Temple and Schur bounds for Fe₄ as a sulfide-bridged chain

Sites 1, 2, 3 are Fe²⁺ (s = 2); site 4 is Fe³⁺ (s = 5/2). H = Σ J Sᵢ·Sⱼ over 3 bonds (model values, cm⁻¹):
J = 150 on 2–3, 3–4
J = 55 on 1–2
Bound E(S), the lowest energy of total spin S, and find the ground state's spin.

Bounds are rounded outwards (lower ones down, upper ones up), and the squared elements w and the terms of Schur's sum are rounded up. Errors and differences come from the printed numbers.

With S(…) summing spins, H is H₀ = 150 S(2,4)·S₃ plus V = 55 S₁·S₂. If S(2,4) and S(2,3,4) have spins a and b, H₀ has Kambe's levels ε = −75 a(a+1) + 75 b(b+1) − 450. Also 55 S₁·S₂ ≥ −55×2×(2 + 1) = −330.

By Weyl, a sector's nth level is at least its nth ε − 330; ρ is this bound for n = 2. Its first Kambe state has ⟨H⟩ = η ≥ E, where each bond of V adds J × projection factors × the dot product of the groups it joins. V's squared elements w to other states follow from 6j symbols, and only nonzero ones are listed. Temple gives E ≥ η − Σw/(ρ − η) if η < ρ. The Schur complement gives E ≥ L if L < ρ and Σ w/(ε − 330 − L) ≤ η − L.

S = 1/2, 9 multiplets: (a, b) = (9/2, 5/2) at ε = −1650, (7/2, 3/2) at −1350, (7/2, 5/2) at −975, (5/2, 3/2) at −825, …
  η = −1650 + 55×(44/63)×(−7) = −17270/9, between −1918.8889 and −1918.8888, and ρ = −1680.
  To (7/2, 3/2) at −1350: w = 55²×5/9 < 1680.6
  To (7/2, 5/2) at −975: w = 55²×80/81 < 2987.7
  Temple: E ≥ −1918.8889 − 4668.3/238.8888 ≥ −1938.44.
  Schur: L = −1930.38 works, as 1680.6/250.38 + 2987.7/625.38 ≤ 6.7122 + 4.7775 = 11.4897 ≤ 11.4911.

S = 3/2, 15 multiplets: (a, b) = (9/2, 5/2) at ε = −1650, (7/2, 3/2) at −1350, (9/2, 7/2) at −1125, (5/2, 1/2) at −1050, …
  η = −1650 + 55×(44/63)×(−11/2), between −1861.2699 and −1861.2698, and ρ = −1680.
  To (7/2, 3/2) at −1350: w = 55²×35/18 < 5882
  To (9/2, 7/2) at −1125: w = 55²×704/1323 < 1609.7
  To (7/2, 5/2) at −975: w = 55²×2420/3969 < 1844.5
  To (7/2, 7/2) at −450: w = 55²×10/1323 < 22.865
  Temple: E ≥ −1861.2699 − 9359.065/181.2698 ≥ −1912.91.
  Schur: L = −1895.38 works, as 5882/215.38 + 1609.7/440.38 + 1844.5/590.38 + 22.865/1115.38 ≤ 27.3099 + 3.6553 + 3.1243 + 0.0205 = 34.11 ≤ 34.1101.

S = 5/2, 18 multiplets: (a, b) = (9/2, 5/2) at ε = −1650, (7/2, 3/2) at −1350, (9/2, 7/2) at −1125, (5/2, 1/2) at −1050, …
  η = −1650 + 55×(44/63)×(−3) = −37070/21, between −1765.239 and −1765.238, and ρ = −1680.
  To (7/2, 3/2) at −1350: w = 55²×10/3 < 10084
  To (9/2, 7/2) at −1125: w = 55²×176/147 < 3622
  To (7/2, 5/2) at −975: w = 55²×80/441 < 548.8
  To (7/2, 7/2) at −450: w = 55²×5/294 < 51.45
  Temple: E ≥ −1765.239 − 14306.25/85.238 ≥ −1933.08.
  Schur: L = −1839.12 works, as 10084/159.12 + 3622/384.12 + 548.8/534.12 + 51.45/1059.12 ≤ 63.374 + 9.43 + 1.028 + 0.049 = 73.881 ≤ 73.881.

S = 7/2, 18 multiplets: (a, b) = (9/2, 5/2) at ε = −1650, (7/2, 3/2) at −1350, (9/2, 7/2) at −1125, (7/2, 5/2) at −975, …
  η = −1650 + 55×(44/63)×(1/2), between −1630.79366 and −1630.79365, and ρ = −1680.
  To (7/2, 3/2) at −1350: w = 55²×10/3 < 10083.4
  To (9/2, 7/2) at −1125: w = 55²×2200/1323 < 5030.24
  To (7/2, 5/2) at −975: w = 55²×20/3969 < 15.2432
  To (7/2, 7/2) at −450: w = 55²×125/5292 < 71.4522
  Temple fails, as η ≥ ρ.
  Schur: L = −1765.31 works, as 10083.4/85.31 + 5030.24/310.31 + 15.2432/460.31 + 71.4522/985.31 ≤ 118.19717 + 16.21038 + 0.03312 + 0.07252 = 134.51319 ≤ 134.51634.

Diagonalization certifies −1926.7935 ≤ E(1/2) ≤ −1926.7934. Errors from that upper end, relative to η − E ≈ −1918.8888 + 1926.7934 = 7.9046, with Schur and Ritz keeping the lowest Kambe states exactly:
  Weyl: ≥ −1980 (673%)
  Temple: ≥ −1938.44 (147%)
  1 state: ≥ −1930.38 (45%), ≤ −1918.8888 (100%)
  2 states: ≥ −1927.61 (10%), ≤ −1923.20 (45%)
  3 states: ≥ −1926.856 (0.79%), ≤ −1926.60 (2.4%)
  6 states: ≥ −1926.7935 (<0.01%), ≤ −1926.7933 (<0.01%)
Second-order perturbation theory, −1918.8888 − 1680.6/300 − 2987.7/675 ≈ −1928.92, is too low by 27% of η − E.

For other spins Weyl gives E(9/2) ≥ −1980 from (9/2, 5/2), E(11/2) ≥ −1455 from (9/2, 7/2), E(13/2) ≥ −780 from (9/2, 9/2), and no less for the rest. Schur improves that to E(9/2) ≥ −1526.67. So S = 1/2 is lowest, by between −1895.38 + 1926.7934 = 31.4134 and −1861.2698 + 1926.7935 = 65.5237 cm⁻¹.